Frustrating spins 1/2 and 1 on a 9-site fragment of the face-centred cubic lattice

Sites 1, 2, 4, 5, 7 have spin s = 1/2; sites 3, 6, 8, 9 have spin s = 1. H = Σ J Sᵢ·Sⱼ over 13 bonds:
J = 2 on 1–5, 2–5, 4–5, 5–7
J = −1 on 2–3, 2–6, 7–8, 7–9
J = x on 1–2, 1–4, 3–6, 4–7, 8–9
As x rises from 0, bound the first point x* at which the ground state's total spin changes.

Bounds are rounded outwards (lower ones down, upper ones up), and the intercepts and slopes of the states' lines are rounded up. Percentages come from the printed bounds.

Write H = A + xB. For x ≤ 0, Lieb–Mattis applies to the sublattices {1,2,3,4,6,7,8,9} and {5}, of spins 4×1/2 + 4×1 = 6 and 1/2, so S = 11/2. Let E be the lowest energy with S = 11/2, and F that of the other 6 sectors. Certified diagonalization (<0.1 s) gives, at x = 0:
S | multiplets | energy ≥ | slope ⟨B⟩ ≤
3/2 | 148 | −4.325 | 2.488
5/2 | 128 | −4.456 | 2.564
7/2 | 76 | −4.593 | 2.631
9/2 | 31 | −4.731 | 2.691
11/2 | 8 | −4.869 | 2.745
13/2 | 1 | −0.001 | 2.751
The one sector left out has energy ≥ −4.208.

Split B into solvable pieces, with S(…) summing spins:
  0.5 S₁·S(2,4) ≥ −0.5×(1/2)×(1 + 1) = −0.5; likewise S₄·S(1,7)
  0.5 S₁·S₂ ≥ −0.5×(1/2)×(1/2 + 1) = −0.375; likewise S₄·S₇
  S₃·S₆ ≥ −1×(1 + 1) = −2; likewise S₈·S₉
Pairs in several pieces get their full J: 2×0.5 = 1 on 1–2, 1–4 (and pairs equivalent by symmetry). So B ≥ −2×0.5 − 2×0.375 − 2×2 = −5.75. By Weyl, F ≥ −4.731 − 5.75x while E's state at x = 0 gives E ≤ −4.868 + 2.745x, so x* ≥ 0.137/8.495 ≥ 0.0161.

E and F are concave, so they lie above their chords and below their states' lines ⟨A⟩ + x⟨B⟩. The spin holds while one of E's lines is under F's chords, and has changed once one of F's lines is under E's chords. A coarse scan first finds the spin changed at x = 0.5, so start there.
x = 0.5: E ≥ −3.498 with line −4.868 + 2.743x, and F ≥ −4.626 (S = 3/2) with line −2.999 − 3.249x.
  −4.868 + 2.743x minus F's chord is −0.137 at 0 and 1.1295 at 0.5, so x* ≥ 0.5×0.137/1.2665 ≥ 0.054.
  −2.999 − 3.249x minus E's chord is 1.87 at 0 and −1.1255 at 0.5, so x* ≤ 0.5×1.87/2.9955 ≤ 0.32.
x = 0.2: E ≥ −4.321 with line −4.868 + 2.744x, and F ≥ −4.248 (S = 9/2) with line −4.396 + 0.746x.
  [0, 0.2] is safe: at worst, at 0.2, −4.319 < −4.248.
  −4.868 + 2.743x minus F's chord is −0.0714 at 0.2 and 1.1295 at 0.5, so x* ≥ 0.2 + 0.3×0.0714/1.2009 ≥ 0.217.
  −4.396 + 0.746x minus E's chord is 0.0742 at 0.2 and −0.525 at 0.5, so x* ≤ 0.2 + 0.3×0.0742/0.5992 ≤ 0.238.
x = 0.25: E ≥ −4.1829 with line −4.8688 + 2.7437x, and F ≥ −4.2367 (S = 7/2) with line −3.9236 − 1.2521x.
  −4.8688 + 2.7437x minus F's chord is −0.07206 at 0.2 and 0.053825 at 0.25, so x* ≥ 0.2 + 0.05×0.07206/0.125885 ≥ 0.2286.
  −3.9236 − 1.2521x minus E's chord is 0.14698 at 0.2 and −0.053725 at 0.25, so x* ≤ 0.2 + 0.05×0.14698/0.200705 ≤ 0.2367.
x = 0.235: E ≥ −4.2241 with line −4.8688 + 2.7438x, and F ≥ −4.2213 (S = 9/2) with line −4.3964 + 0.7459x.
  [0.2, 0.235] is safe: at worst, at 0.235, −4.224 < −4.222.
  −4.8688 + 2.7437x minus F's chord is −0.0027305 at 0.235 and 0.053825 at 0.25, so x* ≥ 0.235 + 0.015×0.0027305/0.0565555 ≥ 0.2357.
  −4.3964 + 0.7459x minus E's chord is 0.0029865 at 0.235 and −0.027025 at 0.25, so x* ≤ 0.235 + 0.015×0.0029865/0.0300115 ≤ 0.2365.
x = 0.237: E ≥ −4.2186 with line −4.8688 + 2.7437x, and F ≥ −4.2204 (S = 7/2) with line −3.9236 − 1.2521x.
  −4.8688 + 2.7437x minus F's chord is −0.0027305 at 0.235 and 0.0018569 at 0.237, so x* ≥ 0.235 + 0.002×0.0027305/0.0045874 ≥ 0.2361.

So 0.2361 ≤ x* ≤ 0.2365. The width is 0.17% of the lower end, and Weyl's bound reached 6.8% of that end. Classical spins start to cant near 0.250. Further diagonalization finds a ground state with S = 7/2 at x = 0.237; S = 3/2 at x = 0.5; S = 1/2 at x = 1, 1.5, 2, 3, 5 and 10.